An electron in a layer with image forces and an electric field: local-energy bounds

In effective atomic units, H = −½ d²/dz² + 0.25/z + 0.02z acts in the 1D continuum region 0 < z < 10, with ψ = 0 on both walls. The 1/z term is the repulsion from an image charge. The electric force is 0.02, towards the left wall. Bound E, the second level, from both sides.

Bounds, including intermediate ones, are rounded outwards (lower ones down, upper ones up). Gaps and shortfalls come from the printed numbers.

Since 0.25/z + 0.02z ≥ 0.141, and the second level without it is at least 0.1973, E ≥ 0.3383.

Put z = 10x and write ψ = f(x). On 0 < x < 1,
  Hf = [−x f″ + (5 + 40x²)f]/(200x).
The boundary conditions are f(0) = 0 and f(1) = 0. Any such f with one simple node and a bounded local energy e = Hf/f is the second eigenfunction of H − e, with eigenvalue 0, so E lies between the extremes of e. The node is put at x = 1/2. For e to stay finite, f needs f″(0) = 5f′(0), f″(1) = 0 and f″(1/2) = 0.

The simplest choice is f = 18x + 45x² − 375x³ + 560x⁴ − 288x⁵ + 40x⁶ = x(1 − x)(1 − 2x)(18 + 99x − 114x² + 20x³). Then e = (495 − 90x + 812x² − 912x³ + 160x⁴)/(720 + 3960x − 4560x² + 800x³), which is least near x = 0.43 and greatest at x = 0, so 0.328 ≤ E ≤ 0.6875.

Degree 7 allows:
  f = x(1 − x)(1 − 2x)(18 + 99x + 36x² − 280x³ + 150x⁴) = 18x + 45x² − 225x³ − 190x⁴ + 1062x⁵ − 1010x⁶ + 300x⁷,
  f′ = 18 + 90x − 675x² − 760x³ + 5310x⁴ − 6060x⁵ + 2100x⁶,
  f″ = 90 − 1350x − 2280x² + 21240x³ − 30300x⁴ + 12600x⁵,
  200x·Hf = 1575x² + 1875x³ − 20390x⁴ + 26610x⁵ − 25250x⁶ + 43980x⁷ − 40400x⁸ + 12000x⁹,
  e = (315 + 1320x − 748x² + 438x³ − 2240x⁴ + 1200x⁵)/(720 + 3960x + 1440x² − 11200x³ + 6000x⁴).
Expand both polynomials in x^j(1 − x)^(5 − j):
j | numerator | denominator | ratio
0 | 315 | 720 | 0.438
1 | 2895 | 7560 | 0.383
2 | 7682 | 24480 | 0.314
3 | 9264 | 24080 | 0.385
4 | 3247 | 7360 | 0.441
5 | 285 | 920 | 0.310
The denominators are positive, so f has no other zero and e is a weighted mean of the ratios. Rows 5 and 4, rounded outwards, prove 0.309 ≤ E ≤ 0.442.

Degree 9 does better:
  f = x(1 − x)(1 − 2x)(8 + 44x + 33x² − 125x³ − 33x⁴ + 140x⁵ − 56x⁶) = 8x + 20x² − 83x³ − 136x⁴ + 408x⁵ − 11x⁶ − 542x⁷ + 448x⁸ − 112x⁹,
  f′ = 8 + 40x − 249x² − 544x³ + 2040x⁴ − 66x⁵ − 3794x⁶ + 3584x⁷ − 1008x⁸,
  f″ = 40 − 498x − 1632x² + 8160x³ − 330x⁴ − 22764x⁵ + 25088x⁶ − 8064x⁷,
  200x·Hf = 598x² + 1537x³ − 8040x⁴ − 950x⁵ + 17269x⁶ − 11478x⁷ + 9864x⁸ − 22240x⁹ + 17920x¹⁰ − 4480x¹¹,
  e = (598 + 3331x + 757x² − 5341x³ − 268x⁴ − 1600x⁵ + 5600x⁶ − 2240x⁷)/(1600 + 8800x + 6600x² − 25000x³ − 6600x⁴ + 28000x⁵ − 11200x⁶).
Expand both polynomials in x^j(1 − x)^(7 − j):
j | numerator | denominator | ratio
0 | 598 | 1600 | 0.3738
1 | 7517 | 20000 | 0.3759
2 | 33301 | 93000 | 0.3581
3 | 69339 | 196000 | 0.3538
4 | 73488 | 191400 | 0.3839
5 | 35643 | 89800 | 0.3969
6 | 8189 | 22000 | 0.3722
7 | 837 | 2200 | 0.3805
Rows 3 and 5, rounded outwards, prove 0.3537 ≤ E ≤ 0.3970. Subdivision sharpens that to 0.3645 ≤ E ≤ 0.3826, with e least near x = 0.28.

The next level is Δ ≈ 0.256 higher. Polynomials that share a numerical solution's node, near x = 0.4917, are fitted to flatten e about its energy. Checked exactly, they give:
degree | lower | upper | gap/Δ | seconds
8 | 0.360 | 0.389 | 0.11 | 0.01
10 | 0.3733 | 0.3744 | 0.0043 | 0.02
12 | 0.373818 | 0.373875 | 2.2e-4 | 0.03
14 | 0.3738431 | 0.3738469 | 1.5e-5 | 0.04
17 | 0.3738449150 | 0.3738449248 | 3.8e-8 | 0.06

At E ≈ 0.37384 the eigenfunction's series begins x + 2.5x² − 10.4x³ − 16.6x⁴ + 39.7x⁵, and f/8 begins x + 2.5x² − 10.4x³ − 17x⁴ + 51x⁵. The printed f of degree 9 has ⟨z⟩ ≈ 5.129, against 5.184 for the eigenfunction (both uncertified). Its bounds are 0.071 Δ apart, while its mean energy is only 4.8e-4 Δ below E (from unrounded values). With the node held at 1/2, the fit of degree 17 gives only 0.362 ≤ E ≤ 0.384, a gap of 0.086 Δ. The comparison bound falls short of the best upper bound by 0.14 Δ (potential's minimum).

Local-energy bounds on the same level with ∂ψ/∂z = −σψ at z = 10:
σ | lower | upper
0 | 0.28866 | 0.28867
0.1 | 0.30005 | 0.30006
1 | 0.34507 | 0.34508
∞ (ψ = 0) | 0.37384 | 0.37385